Cutting a C₂₃H₁₇ radical with four hexagons into fragments: lower bounds in the extended Hubbard model

The molecule is C₂₃H₁₇, with the SMILES [CH](c1ccccc1)c1cccc2c(-c3ccccc3)cccc12. Its 23 carbons, numbered in that order, have one π orbital each, and the 26 bonds are 1–2–…–7, 8–9–…–19, 20–21–22–23, 1–8, 2–7, 8–23, 12–23, 13–20 and 14–19. The Hamiltonian is H = −t Σ hᵢⱼ + U Σ nᵢ↑nᵢ↓ + V Σ (nᵢ − 1)(nⱼ − 1), where hᵢⱼ = Σσ (c†ᵢσ cⱼσ + h.c.) hops along a bond. Here t = 1, U = 12 and V = 1 on the bonds, so energies are in units of t.

We bound E₀, the lowest energy of this finite lattice model with 23 π electrons, using interacting pieces of at most six atoms.

Bounds are rounded outwards (lower ones down, upper ones up, after a tiny safety margin that can shift even round values). Gaps and percentages come from the printed numbers.

From above, the best determinant found gives −4.671 and a matrix-product state of bond dimension 300 gives E₀ ≤ −6.138, with a hopping energy of −11.9. For a lower bound, put xᵢ = nᵢ − 1 and qᵢ = xᵢ²/2. Since Σxᵢ = 0, the on-site terms equal 12Σqᵢ. If H is cut into pieces, E₀ is at least the sum of their lowest eigenvalues, each taken over all electron numbers N and spins S (Anderson's bound).

Start with the bonds. Each term is shared equally among those of the 26 pieces that contain it. Like pieces share a row.

piece | how many | N, S | energy ≥
−h₁₂ + 6q₁ + 4q₂ + x₁x₂ | 10 | 2, 0 | −0.8285
−h₃₄ + 6(q₃ + q₄) + x₃x₄ | 12 | 2, 0 | −0.7016
−h₈,₂₃ + 4(q₈ + q₂₃) + x₈x₂₃ | 4 | 2, 0 | −1.0001

So E₀ ≥ −10×0.8285 − 12×0.7016 − 4×1.0001 = −20.7046. The pieces' ground states disagree: ⟨q₈⟩ is 0.073 in {1, 8} but 0.100 in {8, 23} (the symmetry-averaged trial state has 0.028). Moving a little of a term to the piece where it contributes the higher energy raises the sum.

The next table tunes the shares, then adds a free-electron piece that spans the whole graph (its minimum is −Σ|one-electron levels|), and then lets overlapping pieces trade terms Sᵢ·Sⱼ, xᵢxⱼ and longer hops that cancel in the sum. A linking piece is a bond that those rings miss, with its neighbours if that makes at most six.

pieces | how many | atoms in each | equal | tuned | free piece | trades | gap/hopping energy | seconds
bonds | 26 | 2 | −20.71 | −20.42 | −19.48 | −19.48 | 112% | 4.5
stars (an atom and its neighbours) | 23 | 3–4 | −10.85 | −7.73 | −7.73 | −7.63 | 13% | 15
connected triples | 35 | 3 | −11.86 | −9.07 | −9.07 | −9.04 | 24% | 16
hexagons with linking pieces | 7 | 5–6 | −8.25 | −7.04 | −7.04 | −6.93 | 6.7% | 48
connected sets of four | 54 | 4 | −11.27 | −7.29 | −7.29 | −7.05 | 7.7% | 100
bonds with all their neighbours | 26 | 4–6 | −10.01 | −6.96 | −6.96 | −6.77 | 5.3% | 71

For the bonds with all their neighbours, the three steps remove 79%, 0% and 5% of the equal shares' gap.

Here is a whole certificate on the hexagons with linking pieces, with the shares from the column “tuned” rounded. A piece's slack is its mean in the trial state less its bound.

piece | copies | N, S | energy ≥ | slack
−0.8h₁₂ − 0.2h₁₈ − 0.5(h₂₃ + h₂₇) + 5.8q₁ + 12.4q₂ + 0.7(q₃ + q₇) − 0.1x₁x₂ + 0.9x₁x₈ + 1.3(x₂x₃ + x₂x₇) | 1 | 5, 1/2 | −0.515 | 0.081
−0.2h₁₂ − 0.8h₁₈ − 0.4h₈₉ − 0.7h₈,₂₃ + 6.2q₁ − 0.1q₂ + 12.3q₈ + 0.4q₉ + 1.5q₂₃ + 1.1x₁x₂ + 0.1x₁x₈ + 1.6x₈x₉ + 1.5x₈x₂₃ | 1 | 4, 1 or 6, 1 | −0.607 | 0.153
−0.5(h₂₃ + h₂₇) − (h₃₄ + h₄₅ + h₅₆ + h₆₇) − 0.3q₂ + 11.3(q₃ + q₇) + 12(q₄ + q₅ + q₆) − 0.3(x₂x₃ + x₂x₇) + x₃x₄ + x₄x₅ + x₅x₆ + x₆x₇ | 1 | 5, 1/2 or 7, 1/2 | −1.287 | 0.043
−0.6h₈₉ − 0.3h₈,₂₃ − (h₉,₁₀ + h₁₀,₁₁ + h₁₁,₁₂) − 0.5h₁₂,₂₃ − 0.3q₈ + 11.6q₉ + 12(q₁₀ + q₁₁) + 6.2q₁₂ + 4.3q₂₃ − 0.6x₈x₉ − 0.5x₈x₂₃ + x₉x₁₀ + x₁₀x₁₁ + x₁₁x₁₂ + 0.5x₁₂x₂₃ | 1 | 5, 1/2 or 7, 1/2 | −1.274 | 0.242
−0.7h₁₂,₁₃ − h₁₃,₁₄ − 0.4h₁₃,₂₀ − 0.3(h₁₄,₁₅ + h₁₄,₁₉) + 1.5q₁₂ + 12.3q₁₃ + 12.4q₁₄ + 0.5(q₁₅ + q₁₉) + 0.2q₂₀ + 1.6x₁₂x₁₃ + x₁₃x₁₄ + 1.7x₁₃x₂₀ + 2.8(x₁₄x₁₅ + x₁₄x₁₉) | 1 | 6, 0 | −0.732 | 0.189
−0.3h₁₂,₁₃ − 0.5h₁₂,₂₃ − 0.6h₁₃,₂₀ − (h₂₀,₂₁ + h₂₁,₂₂ + h₂₂,₂₃) + 4.3q₁₂ − 0.3q₁₃ + 11.8q₂₀ + 12(q₂₁ + q₂₂) + 6.2q₂₃ − 0.6x₁₂x₁₃ + 0.5x₁₂x₂₃ − 0.7x₁₃x₂₀ + x₂₀x₂₁ + x₂₁x₂₂ + x₂₂x₂₃ | 1 | 5, 1/2 or 7, 1/2 | −1.270 | 0.215
−0.7(h₁₄,₁₅ + h₁₄,₁₉) − (h₁₅,₁₆ + h₁₆,₁₇ + h₁₇,₁₈ + h₁₈,₁₉) − 0.4q₁₄ + 11.5(q₁₅ + q₁₉) + 12(q₁₆ + q₁₇ + q₁₈) − 1.8(x₁₄x₁₅ + x₁₄x₁₉) + x₁₅x₁₆ + x₁₆x₁₇ + x₁₇x₁₈ + x₁₈x₁₉ | 1 | 5, 1/2 or 7, 1/2 | −1.422 | 0.045

So E₀ ≥ −0.515 − 0.607 − 1.287 − 1.274 − 0.732 − 1.270 − 1.422 = −7.107. The slacks add up to 0.968, which is this certificate's gap up to rounding, and 25% of that lies in the piece on {8, 9, 10, 11, 12, 23}. The best entry in the table of all the cuts gives −6.77 ≤ E₀ ≤ −6.138.